Zero-point energy of ¹²⁰Sn¹⁶O⁻ from local energies

The ²Π state of ¹²⁰Sn¹⁶O⁻, not rotating and with electron spin ignored, is modelled in cm⁻¹ on the whole line by

H = −3.87 d²/dx² + V, V = 32290y² − 200y³ + 500y⁴, y = 1 − e⁻ˣ < 1.

Here x = 1.8(r − 1.899) for a bond length r in Å, and the reduced mass 14.112 u gives the kinetic coefficient K = 3.87. V was fitted to CCSD(T)/def2-TZVPPD energies from 1.69 to 2.22 Å (rms error 2 cm⁻¹ about its unrounded minimum) and made to keep a single well outside that range; the rounded numbers define H.

Enclose the lowest eigenvalue E₀, and test the spectroscopic formulas for ¹²⁰Sn¹⁶O⁻ against it. All claims are about this model, not about experiment.

Bounds, including any figure marked "at least", are rounded outwards (lower ones down, upper ones up). Slacks and percentages come from the printed numbers.

Expanding, V = 32290(x² − 1.006x³ + 0.6081x⁴ + …). Perturbation theory then gives levels Y₀₀ + ωₑ(v + ½) − ωₑxₑ(v + ½)², with ωₑ = 2√(3.87·32290) = 707.000141, ωₑxₑ = 3.816345 and Dunham's constant Y₀₀ = 0.025436.

A Morse curve D(y − η)² has levels (2v + 1)√(KD)(1 − η) − K(v + ½)². With D = 32274 and η = 1.3×10⁻⁵, V minus that curve is about −5.454×10⁻⁶ + 0.8391y + 16y² − 200y³ + 500y⁴, which is at least −0.009 (lowest at y = −0.019). So

E₀ ≥ √(3.87·32274)·0.999987 − 3.87/4 − 0.009 ≥ 352.43.

For A = d/dx + W(y), H = K A†A + U with U = V − KW² + K(1 − y)dW/dy, so E₀ ≥ min U. A linear W repeats the Morse comparison. A term wy² in W would cancel the −200y³ at w ≈ −0.283, and keeps U bounded below for |w| < √(500/3.87) = 11.4. Take

W = −0.5031 + 91.353y − 0.284y²,
U ≈ 352.5566 − 0.006236y − 5.492y² + 0.8085y³ + 499.7y⁴.

U has minima 352.5416 at y = −0.074 and 352.5414 at y = 0.074, so E₀ ≥ 352.541. That removes 79% of the Morse bound's slack. It is still 0.030 under the best upper bound below, 352.5712379. In an uncertified grid solution the discarded K⟨A†A⟩ accounts for under 10⁻⁵ cm⁻¹, and the rest is the mean of U above the bound.

From above, take φ = exp(−90.9x − 91.4e⁻ˣ). Integrating by parts, 182.8⟨yⁿ⁺¹⟩ = (1 − n)⟨yⁿ⟩ + n⟨yⁿ⁻¹⟩, so ⟨y⟩ = 0.005470, ⟨y²⟩ = 0.00547045952, ⟨y³⟩ = 2.993×10⁻⁵ and ⟨y⁴⟩ = 8.9450×10⁻⁵. The kinetic energy is 3.87·90.9/2, and

E₀ ≤ ⟨H⟩ ≈ 175.891500 + 176.641138 − 0.005985 + 0.044725, at most 352.57138.

The local energy Hφ/φ ≈ 352.75 − 39.83y² − 200y³ + 500y⁴ has variance σ² = 0.14045. Also V ≥ 32300y² − 3, which puts E₁ above 1048. Temple's inequality, E₀ ≥ ⟨H⟩ − σ²/(E₁ − ⟨H⟩), then lowers ⟨H⟩ by 0.14045/(1048 − 352.57138) ≈ 0.000202, to E₀ ≥ 352.57117.

Now multiply φ by a polynomial F(y). Any positive ψ gives Barta's bound E₀ ≥ min Hψ/ψ, which is the factorization with W = −ψ′/ψ; a linear program chooses F for it. Temple's bound uses the F of lowest energy (Ritz's). Each slack is the distance below 352.5712379, relative to the anharmonic shift |E₀ − ωₑ/2| = 0.929.

degree ≤ | Barta | slack | Temple | slack | Ritz (upper) | time
0 | 346.37 | 668% | 352.57117 | 0.0073% | 352.57138 | 200 ms
2 | 352.33 | 26% | 352.571173 | 0.0070% | 352.571266 | 400 ms
4 | 352.551 | 2.2% | 352.5712378 | 1.1×10⁻⁵% | 352.5712379 | 500 ms
6 | 352.57100 | 0.026% | 352.5712378 | 1.1×10⁻⁵% | 352.5712379 | 600 ms
8 | 352.5712314 | 0.00070% | 352.5712378 | 1.1×10⁻⁵% | 352.5712379 | 1.1 s

Barta's certificate for degree ≤ 4 is F = 1 + 0.00315y + 0.025y² + 0.1135y³ + 0.024y⁴. Its local energy dips to 15698 at y = −3.119, 352.5512 at y = −0.068 and 352.5513 at y = 0.062, while φ has an rms width of 0.074 in y. Sturm's theorem shows that neither F nor (H − 352.551)(Fφ)/φ has a root with y ≤ 1.

Barta's bound passes Temple's for φ alone at degree 8. For ¹²⁰Sn¹⁶O⁻ the best enclosure is 352.5712378 ≤ E₀ ≤ 352.5712379 cm⁻¹. Hence ωₑ/2 = 353.500 is too high by at least 0.92, ωₑ/2 − ωₑxₑ/4 = 352.5460 is too low by at least 0.025 and ωₑ/2 − ωₑxₑ/4 + Y₀₀ = 352.571420 is too high by at least 0.00018.

Gaps and ratios use the printed bounds unless stated. Intermediate decimals and uncertified values are each rounded from full precision. The final lower bound is the table's at degree 4, and the worked certificates are lower rungs.